11 particles with the Riesz repulsion 1/r⁶ in a periodic 3D cell

11 identical classical particles lie in a periodic cell of volume 11, which is a cube. They and their images interact by v(r) = 1/r⁶. Enclose e₀, the least value of the energy per particle e.

Bounds, including those on the frustration, are rounded outwards (lower ones down, upper ones up). Gaps come from the printed bounds.

The edges are 2.224, 2.224, 2.224, and the wave exp(2πik·x) with indices (n₁ n₂ n₃) has k² = q/4.946, where q = n₁² + n₂² + n₃². Take Ewald's split v = s + w with s = ∫ exp(−τr²) τ² dτ/Γ(3) over τ > π, and let a hat denote the Fourier transform. Then e = b + ½ Σ s(r) + ½ Σ m ŵ(k). The first sum is over a particle's partners and images, averaged over particles, and the second over k ≠ 0, with m = |Σ exp(2πik·x)|²/121. The constant is b = [ŵ(0) − w(0)]/2 = 2.584. Both sums are nonnegative, so e₀ ≥ 2.58.

A Bravais lattice fits if its reciprocal basis has integer indices with determinant ±11. The best found are:
basis | q | first three r (partners) | ½ Σ s | ½ Σ m ŵ | e, at most
(1 0 2) (2 −1 0) (1 2 −1) | 5, 5, 6 | 0.927 (2), 1.089 (2), 1.107 (2) | 1.19 | 0.37 | 4.15
(1 −1 −1) (1 0 2) (2 2 −1) | 3, 5, 9 | 0.756 (2), 1.031 (2), 1.246 (2) | 4.27 | 0.78 | 7.64
(1 0 1) (2 2 −1) (2 −1 −2) | 2, 9, 9 | 0.834 (2), 0.858 (2), 0.881 (2) | 4.56 | 1.39 | 8.54
(1 0 1) (1 −1 −2) (1 3 −1) | 2, 6, 11 | 0.671 (2), 0.948 (2), 1.161 (4) | 10.0 | 1.5 | 14.1
The best of 304 numerical descents is lower by 0.23. A particle's nearest partners average 0.73 at 0.98, 0.73 at 1.00, 2.18 at 1.05, 0.73 at 1.07, 1.45 at 1.10 and 2.55 at 1.12–1.14, and its verified energy gives e₀ ≤ 3.92.

Following Delsarte and Yudin, move a function g(x) = Σ g_k cos(2πk·x)/11 from the first sum to the second. Both stay nonnegative if g lies below s summed over images and g_k ≥ −ŵ(k), and the bound rises by [g₀ − g(0)]/2. Linear programs find g, and Taylor bounds on boxes prove the inequality. Gaps are relative to the 1.34 between b and the upper bound. Unused waves have g_k = 0, so their ½ Σ m ŵ is dropped, which is listed for the best trial on the same scale. The relaxed (dual) optimum can give an unused wave an impossible m ≤ −0.002, and the first with k² < 5.5 is named.
q up to | waves | lower bound | gap | dropped | violated | seconds
1 | 6 | 2.80 | 84% | 27% | m(1 1 0) = −0.21 | 0.2
3 | 26 | 3.27 | 49% | 24% | m(2 0 0) = −0.29 | 0.2
6 | 80 | 3.62 | 22% | 1.4% | m(3 1 1) = −0.092 | 0.2
12 | 178 | 3.68 | 18% | under 0.1% | m(3 2 0) = −0.15 | 0.3
18 | 340 | 3.71 | 16% | under 0.1% | m(4 2 0) = −0.045 | 0.7
24 | 484 | 3.71 | 16% | under 0.1% | m(5 1 0) = −0.068 | 0.5
So 3.71 ≤ e₀ ≤ 3.92.

Some waves of the best certificate, with m averaged over those related by symmetry (uncertified; 0 means zero within the solvers' tolerance):
indices | number | q | k | ŵ | ŵ + g_k | m, relaxed | m, trial
(1 0 0) | 6 | 1 | 0.450 | 3.34 | 5.61 | 0 | 0.00035
(1 1 0) | 12 | 2 | 0.636 | 1.35 | 2.20 | 0 | 0.0037
(1 1 1) | 8 | 3 | 0.779 | 0.585 | 0.765 | 0 | 0.0042
(2 0 0) | 6 | 4 | 0.899 | 0.264 | 0.172 | 0 | 0.018
(2 1 0) | 24 | 5 | 1.005 | 0.122 | 0 | 0.083 | 0.058
(2 1 1) | 24 | 6 | 1.101 | 0.0574 | 0 | 0.24 | 0.29
(2 2 0) | 12 | 8 | 1.272 | 0.0132 | 0 | 0.27 | 0.097
(2 2 1) | 24 | 9 | 1.349 | 0.00641 | 0 | 0.058 | 0.029
(3 0 0) | 6 | 9 | 1.349 | 0.00641 | 0 | 0.23 | 0.042
Over all waves, and from unrounded values, the trial's ½ Σ (ŵ + g_k) m is 54% of the gap, with 25% from (1 1 0), and its pairs' s − g is the rest.

The infinite fcc crystal has e = 3.6135. This cell provably frustrates it, by between 0.096 and 0.31 per particle.